What does it cost to align the spins of Mo²⁹⁺?

Mo²⁹⁺ (aluminium-like molybdenum) has 13 electrons and a fixed nucleus, with H = Σᵢ(−½∇ᵢ² − 42/rᵢ) + W (continuum, nonrelativistic, atomic units), where W sums 1/rᵢⱼ over 78 pairs. Bound the lowest energy E(S) at total spin S = 1/2, 3/2, 5/2, 7/2, 9/2, 11/2 and 13/2, and compare it with the ground state's, E₀.

Bounds, including those on the percentage cost of full polarization, are rounded outwards (lower ones down, upper ones up). Gaps and percentages come from the printed numbers.

The Hartree–Fock determinant [Ne] 3s² 3p ²P° gives E₀ ≤ −3359.3. A multiplet of spin S or more has a component with 13/2 + S electrons up and 13/2 − S down, which fill levels separately. Without W, shell n holds n² of each at −882/n²:

S | up, by shell | down, by shell | Σ 1/(2n²) | E(S) ≥
1/2 | 1 + 4 + 2 | 1 + 4 + 1 | 13/6 | −3822.0
3/2 | 1 + 4 + 3 | 1 + 4 | 13/6 | −3822.0
5/2 | 1 + 4 + 4 | 1 + 3 | 151/72 | −3699.5
7/2 | 1 + 4 + 5 | 1 + 2 | 73/36 | −3577.0
9/2 | 1 + 4 + 6 | 1 + 1 | 47/24 | −3454.5
11/2 | 1 + 4 + 7 | 1 | 17/9 | −3332.0
13/2 | 1 + 4 + 8 | 0 | 13/9 | −2548.0

This already excludes S ≥ 11/2 for the ground state. Smearing the 13 electrons to Gaussians of width s lowers their repulsion, and their difference from a screening charge (charges q shaped like exp(−r²/a²)) has a positive Coulomb energy. Dropping that square gives Onsager's inequality W ≥ Σᵢu(rᵢ) − D, with u(r) = maxₛ[Σq erf(r/√(a² + s²))/r − 1/(√(2π)s)] and D = ΣΣqq′/√(π(a² + a′²)). That leaves independent electrons, whose lowest levels we add up. In −½∇² − 42/r + u with no condition on the spin, (q, a) = (1.8, 0.037), (6.6, 0.11), (4.6, 0.31) gives D ≤ 469.73 and, per electron, the lower bounds 1s² −780.19, 2s² −156.36, 2p⁶ −149.99, 3s² −61.13, 3p −58.85, so E₀ ≥ −2954.15 − 469.73 ≥ −3423.9.

Refitting the screening for each S, and taking a determinant of that spin, brackets each excitation energy:

S | determinant | E(S) ≤ | E(S) ≥ | E(S) − E₀
1/2 | [Ne] 3s² 3p | −3359.3 | −3423.9 | 0 to 64.6
3/2 | [Ne] 3s 3p² | −3357.5 | −3421.6 | 0 to 66.4
5/2 | 1s² 2s² 2p⁵ 3s 3p³ | −3269.7 | −3329.5 | 29.8 to 154.2
7/2 | 1s² 2s² 2p⁴ 3s 3p³ 3d | −3176.7 | −3232.0 | 127.3 to 247.2
9/2 | 1s² 2s² 2p³ 3s 3p³ 3d² | −3082.4 | −3132.5 | 226.8 to 341.5
11/2 | 1s² 2s 2p³ 3s 3p³ 3d³ | −2981.8 | −3026.5 | 332.8 to 442.1
13/2 | 1s 2s 2p³ 3s 3p³ 3d⁴ | −2249.1 | −2279.6 | 1079.7 to 1174.8

Here are the certificates for four of these rows. For S = 3/2, (q, a) = (1.8, 0.037), (6.5, 0.11), (4.6, 0.3) and D ≤ 466.56 (the unrounded sum of self-energies near 34.9, 153, 28.1 and cross terms near 114, 30.9, 106). For S = 5/2, (q, a) = (1.8, 0.037), (5.8, 0.11), (5.3, 0.31) and D ≤ 434.53 (the unrounded sum of self-energies near 34.9, 122, 36.1 and cross terms near 102, 34.5, 105). For S = 9/2, (q, a) = (1.8, 0.038), (4.3, 0.11), (6.9, 0.31) and D ≤ 384.04 (the unrounded sum of self-energies near 34.0, 67.1, 61.3 and cross terms near 75.0, 44.9, 102). For S = 13/2, (q, a) = (1.3, 0.052), (3.8, 0.13), (7.8, 0.31) and D ≤ 311.28 (the unrounded sum of self-energies near 13.0, 44.3, 78.3 and cross terms near 39.8, 36.4, 99.5). Lower bounds on the filled levels:

subshell | S = 3/2 | S = 5/2 | S = 9/2 | S = 13/2
1s | 1↑ 1↓ −780.60 | 1↑ 1↓ −785.26 | 1↑ 1↓ −794.15 | 1↑ −813.20
2s | 1↑ 1↓ −156.57 | 1↑ 1↓ −158.96 | 1↑ 1↓ −162.94 | 1↑ −168.84
2p | 3↑ 3↓ −150.23 | 3↑ 2↓ −153.04 | 3↑ −157.86 | 3↑ −165.30
3s | 1↑ −61.29 | 1↑ −61.96 | 1↑ −62.88 | 1↑ −64.47
3p | 2↑ −59.01 | 3↑ −59.78 | 3↑ −60.87 | 3↑ −62.74
3d | empty | empty | 2↑ −57.58 | 4↑ −59.41

So E(3/2) ≥ −2955.03 − 466.56 ≥ −3421.6, E(5/2) ≥ −2894.94 − 434.53 ≥ −3329.5, E(9/2) ≥ −2748.41 − 384.04 ≥ −3132.5 and E(13/2) ≥ −1968.27 − 311.28 ≥ −2279.6. As −3329.5 > −3359.3, every ground state of Mo²⁹⁺ has S ≤ 3/2. S = 3/2 is not excluded: its determinant is 1.8 above the best one, but its gap is 64.1. Between neighbouring rows the bounds prove E(3/2) < E(5/2), E(5/2) < E(7/2), E(7/2) < E(9/2), E(9/2) < E(11/2) and E(11/2) < E(13/2).

Each gap, split by evaluating the steps in the determinant, against its exchange energy X (uncertified):

S | gap | smearing loss | dropped square | the rest | X | gap/X
1/2 | 64.6 | 29.9 | 34.1 | 0.6 | 74.3 | 0.87
3/2 | 64.1 | 29.8 | 33.7 | 0.6 | 75.1 | 0.85
5/2 | 59.8 | 27.8 | 31.4 | 0.6 | 72.0 | 0.83
7/2 | 55.3 | 25.5 | 29.3 | 0.5 | 69.7 | 0.79
9/2 | 50.1 | 23.0 | 26.6 | 0.5 | 68.4 | 0.73
11/2 | 44.7 | 20.3 | 24.0 | 0.4 | 68.7 | 0.65
13/2 | 30.5 | 11.8 | 18.4 | 0.3 | 60.5 | 0.50

From S = 1/2 to 13/2 the antiparallel pairs, which no Fermi hole keeps apart, go from 42 to 0, and the smearing loss from 40% to 20% of X. Full polarization costs between 32.1% and 34.4% of the total binding energy.